The spectral gap from a supersymmetric partner

(a) On the line let W = 3x³ − 3x²/2 + x and H₋ = −d²/dx² + W² − W′. Bound the gap Δ above its ground state.
(b) As in (a), with W = 3x³ − 3x² + x.

Bounds are rounded outwards (lower ones down, upper ones up). Percentages come from the rounded numbers as printed.

(a) With Q = d/dx + W, H₋ = Q†Q annihilates the normalizable exp(−∫W). QQ† has the same spectrum without that zero, so Δ is the lowest level of H = QQ† = −d²/dx² + V, with V = W² + W′. Here V = 9x⁶ − 9x⁵ + 33x⁴/4 − 3x³ + 10x² − 3x + 1.

As H = H₋ + 2W′ and
  2W′ − 3/2 = 18x² − 6x + 1/2 = 18(x − 1/6)² ≥ 0
the Bakry–Émery bound is Δ ≥ 3/2 = 1.5.

For real w(x), integrating ‖ψ′ + wψ‖² by parts gives H = A†A + U, with A = d/dx + w and U = V + w′ − w². As A†A ≥ 0, Δ ≥ inf U, and a number lies under U if the difference can be written with no negative term.

With w = ax, U = 9x⁶ − 9x⁵ + 33x⁴/4 − 3x³ + (10 − a²)x² − 3x + a + 1, and inf U is largest near a = 2.62. For w = 3x,
  w′ = 3 and w² = 9x²
  U = 9x⁶ − 9x⁵ + 33x⁴/4 − 3x³ + x² − 3x + 4
  U − 67/25 = 9x⁴(x − 1/2)² + (x − 3/5)²[6(x + 7/20)² + 521/200] + (27/50)(x − 7/15)² ≥ 0
so Δ ≥ 67/25 = 2.68.

With w = bx + a, U = 9x⁶ − 9x⁵ + 33x⁴/4 − 3x³ + (10 − b²)x² − (2ab + 3)x − a² + b + 1, and inf U is largest near a = −0.515 and b = 3.39. For w = 13x/4 − 1/2,
  w′ = 13/4 and w² = 169x²/16 − 13x/4 + 1/4
  U = 9x⁶ − 9x⁵ + 33x⁴/4 − 3x³ − 9x²/16 + x/4 + 4
  U − 79/20 = 9x⁴(x − 1/2)² + 6(x² − x/4 − 1/12)² + x²/16 + 1/120 ≥ 0
so Δ ≥ 79/20 = 3.95.

With w = kx³ + bx + a, U = (9 − k²)x⁶ − 9x⁵ + (33/4 − 2bk)x⁴ − (2ak + 3)x³ + (−b² + 3k + 10)x² − (2ab + 3)x − a² + b + 1, and inf U is largest near a = −0.479, b = 3.40 and k = 0.761. For w = 3x³/4 + 55x/16 − 1/2,
  w′ = 9x²/4 + 55/16 and w² = 9x⁶/16 + 165x⁴/32 − 3x³/4 + 3025x²/256 − 55x/16 + 1/4
  U = 135x⁶/16 − 9x⁵ + 99x⁴/32 − 9x³/4 + 111x²/256 + 7x/16 + 67/16
  U − 103/25 = (x + 1/6)²[(x − 3/4)²[(135/16)(x + 1/20)² + 1963/4480] + (20/7)(x − 89/128)²] + (1/1024)(x + 67/18)² + 4367/518400 ≥ 0
so Δ ≥ 103/25 = 4.12.

No orthogonality is needed for an upper bound on the partner. Take ψ = φ = e^(−9(x − 1/6)²/4), so that ψ′/φ = 3/4 − 9x/2. Averaging over the normalized φ², x is Gaussian with mean 1/6 and variance 1/9, so ⟨x⟩ = 1/6, ⟨x²⟩ = 5/36, ⟨x³⟩ = 13/216, ⟨x⁴⟩ = 73/1296, ⟨x⁵⟩ = 281/7776 and ⟨x⁶⟩ = 1741/46656. Then
  kinetic = ⟨81x²/4 − 27x/4 + 9/16⟩ = 45/16 − 9/8 + 9/16 = 9/4
  potential = ⟨9x⁶ − 9x⁵ + 33x⁴/4 − 3x³ + 10x² − 3x + 1⟩ = 1741/5184 − 281/864 + 803/1728 − 13/72 + 25/18 − 1/2 + 1 = 1415/648
and Δ ≤ 9/4 + 1415/648 = 2873/648 < 4.434.

So 4.120 ≤ Δ ≤ 4.434, a gap of 7.2% of Δ itself. Numerically (uncertified) Δ ≈ 4.3874. On the same scale the lower bounds 1.500, 2.680, 3.950 and 4.120 miss it by 66%, 39%, 10% and 6.1%, and the upper by 1.1%.

(b) Here V = 9x⁶ − 18x⁵ + 15x⁴ − 6x³ + 10x² − 6x + 1.

The Bakry–Émery bound Δ ≥ inf 2W′ says nothing, as 2W′ = 18x² − 12x + 2 gets down to 0.

With w = ax, U = 9x⁶ − 18x⁵ + 15x⁴ − 6x³ + (10 − a²)x² − 6x + a + 1, and inf U is largest near a = 1.83. For w = 2x,
  w′ = 2 and w² = 4x²
  U = 9x⁶ − 18x⁵ + 15x⁴ − 6x³ + 6x² − 6x + 3
  U − 6/5 = 9x⁶ − 18x⁵ + 15x⁴ − 6x³ + 6x² − 6x + 9/5 = 5(x − 3/5)² + x²(x − 1/2)²[9(x − 1/2)² + 3/2] + x²/16 ≥ 0
so Δ ≥ 6/5 = 1.2.

With w = bx + a, U = 9x⁶ − 18x⁵ + 15x⁴ − 6x³ + (10 − b²)x² − (2ab + 6)x − a² + b + 1, and inf U is largest near a = −1.02 and b = 3.11. For w = 61x/20 − 1,
  w′ = 61/20 and w² = 3721x²/400 − 61x/10 + 1
  U = 9x⁶ − 18x⁵ + 15x⁴ − 6x³ + 279x²/400 + x/10 + 61/20
  U − 967/324 = (x − 2/3)²[9x²(x − 1/3)² + 2(x + 1/6)² + 11/120] + 127x²/1200 ≥ 0
so Δ ≥ 967/324 > 2.984.

Take ψ = φ = e^(−2(x − 1/3)²), so that ψ′/φ = 4/3 − 4x. Averaging over the normalized φ², x is Gaussian with mean 1/3 and variance 1/8, so ⟨x⟩ = 1/3, ⟨x²⟩ = 17/72, ⟨x³⟩ = 35/216, ⟨x⁴⟩ = 739/5184, ⟨x⁵⟩ = 1999/15552 and ⟨x⁶⟩ = 49247/373248. Then
  kinetic = ⟨16x² − 32x/3 + 16/9⟩ = 34/9 − 32/9 + 16/9 = 2
  potential = ⟨9x⁶ − 18x⁵ + 15x⁴ − 6x³ + 10x² − 6x + 1⟩ = 49247/41472 − 1999/864 + 3695/1728 − 35/36 + 85/36 − 2 + 1 = 58103/41472
and Δ ≤ 2 + 58103/41472 < 3.402.

So 2.984 ≤ Δ ≤ 3.402, a gap of 12% of Δ itself. Numerically (uncertified) Δ ≈ 3.3636. On the same scale the lower bounds 1.200 and 2.984 miss it by 64% and 11%, and the upper by 1.1%.